Delsarte–Yudin bounds for 60 particles on the sphere S² with the flat-topped repulsion exp(−(r/0.6)⁴)

N = 60 classical particles lie on the unit sphere in ℝ³, and r is the chord between two. The energy E sums exp(−(r/0.6)⁴) over all 1770 pairs, and E₀ is its minimum. Particles may coincide.

Bounds are rounded outwards (lower ones down, upper ones up). Gaps and the slack on the trial come from the printed bounds, and shares of the slack are rounded so that they add up.

Write exp(−(r/0.6)⁴) as f(t), with t = x·y = 1 − r²/2. The zonal polynomials of S² are P₁ = t, P₂ = (3t² − 1)/2, P₃ = (5t³ − 3t)/2, P₄ = (35t⁴ − 30t² + 3)/8, P₅ = (63t⁵ − 70t³ + 15t)/8, … By the addition theorem, each structure factor S_k = 1 + (1/30) Σ_pairs P_k(t) is a sum of squares. For h = Σ c_k P_k,
E = 1800 c₀ − 30 h(1) + Σ_pairs (f − h) + 30 Σ_(k≥1) c_k S_k,
so E₀ ≥ 1800 c₀ − 30 h(1) if h ≤ f and c₁, c₂, … ≥ 0. Numerically f = 0.0798 + 0.215 P₁ + 0.287 P₂ + 0.281 P₃ + 0.212 P₄ + 0.111 P₅ + 0.0154 P₆ − 0.0481 P₇ − 0.0714 P₈ − 0.0623 P₉ + … The negative P₇ term rules out h = f.

Linear programs find h, and interval arithmetic proves h ≤ f. The dual optimum (uncertified) gives a particle w partners at each contact point t, and its first negative S_k shows the least degree worth trying next. Up to degree 2 nothing beats h = 0 noticeably.
degree | t (w) with w ≥ 0.01 | f(t) | lower bound | next S_k ≤ −0.002 (k ≤ 30) | seconds
3 | −0.585 (29.5), 0.549 (29.5) | <10⁻¹², 0.002 | 1.6 | S₄ = −21 | 0.04
4 | −1 (6.5), −0.303 (30.2), 0.659 (22.3) | <10⁻¹², <10⁻¹², 0.028 | 18.4 | S₅ = −22 | 0.05
5 | −0.785 (15.9), −0.044 (25.6), 0.707 (16.7), 1 (0.79) | <10⁻¹², <10⁻¹², 0.071, 1 | 58.9 | S₆ = −14 | 0.04
7 | −0.957 (4.5), −0.609 (15.9), 0.028 (20.7), 0.664 (15.9), 1 (1.9) | <10⁻¹², <10⁻¹², <10⁻¹², 0.031, 1 | 72.18 | S₁₀ = −7.9 | 0.04
10 | −1 (2.7), −0.724 (9.8), −0.509 (8.4), 0.033 (20.2), 0.664 (15.9), 1 (1.9) | <10⁻¹², <10⁻¹², <10⁻¹², <10⁻¹², 0.031, 1 | 72.27 | S₁₁ = −5.3 | 0.05
14 | −0.997 (3), −0.66 (15.8), −0.119 (8.3), 0.068 (14), 0.662 (15.9), 1 (1.9) | <10⁻¹², <10⁻¹², <10⁻¹², 2×10⁻¹², 0.029, 1 | 72.43 | S₁₅ = −0.080 | 0.07
30 | −0.998 (3), …, −0.106 (8.5), 0.071 (13.5), 0.662 (15.9), 1 (1.9) | <10⁻¹², …, <10⁻¹², 3×10⁻¹², 0.029, 1 | 72.43 | – | 0.1

The best of 300 descents puts the particles on 20 sites, to within r = 0.02: 1 site holding 4, 18 sites holding 3 and 1 site holding 2. Between sites t runs from −0.999 to 0.714. Its S_k start 0.015, 0.026, 0.038, 0.026, 0.066, 0.85, 1.5, 16, 1.5. Its verified energy gives 72.43 ≤ E₀ ≤ 76.42. Random positions average 141.18, so the correlation energy (the amount that the upper bound saves) is 64.76. Relative to the correlation energy, the gap is 116% at degree 3, 90% at 4, 27% at 5, 6.5% at 7, 6.4% at 10, 6.2% at 14 and 6.2% at 30.

A short certificate is exactly
h = 0.05669 + 0.1576 P₁ + 0.2191 P₂ + 0.2242 P₃ + 0.1786 P₄ + 0.1084 P₅ + 0.0455 P₆ + 0.0099 P₇,
with h ≤ f proved on 17 subintervals. It has h(1) = 0.99999 against f(1) = 1, so E₀ ≥ 72.04. Its slack on the trial is 4.38. From unrounded values, the S_k supply 56.0% of that, including S₂ (3.9%), S₃ (5.8%), S₄ (3.3%), S₅ (4.9%), S₆ (26.5%) and S₇ (10.0%). The table shares out the rest, assigning the trial's pairs to the nearest local minimum of f − h.
t | P₁, P₂, P₃, P₄, P₅, P₆, P₇ | f | h | pairs | share of slack
−0.955 | −0.955, 0.868, −0.745, 0.594, −0.425, 0.249, −0.078 | <10⁻¹² | −0.00007 | 90 | 0.3%
−0.609 | −0.609, 0.056, 0.349, −0.414, 0.175, 0.15, −0.319 | <10⁻¹² | −0.00008 | 489 | 1.9%
0.028 | 0.028, −0.499, −0.042, 0.372, 0.052, −0.307, −0.061 | <10⁻¹² | −0.00006 | 641 | 11.9%
0.664 | 0.664, 0.161, −0.264, −0.428, −0.3, −0.009, 0.246 | 0.03067 | 0.03055 | 489 | 29.9%
1 | 1, 1, 1, 1, 1, 1, 1 | 1.00000 | 0.99999 | 61 | under 0.1%

The same h gives E₀ ≥ 0.028345N² − 0.499995N for every N.
N | lower | trial's sites × occupancy | upper
58 | 66.35 | 18×3 + 2×2 | 70.42
59 | 69.16 | 1×4 + 15×3 + 5×2 | 74.27
60 | 72.04 | 1×4 + 18×3 + 1×2 | 76.42
61 | 74.97 | 1×4 + 17×3 + 3×2 | 80.05
62 | 77.95 | 3×4 + 14×3 + 4×2 | 83.93

Must particles come close? If all pairs have r ≥ r₀, h ≤ f is only needed there, and degree 30 gives E ≥ 72.97 for r₀ = 0.05, E ≥ 75.66 for r₀ = 0.1 and E ≥ 85.30 for r₀ = 0.2. The last exceeds the upper bound, so every ground state has a pair with r < 0.2.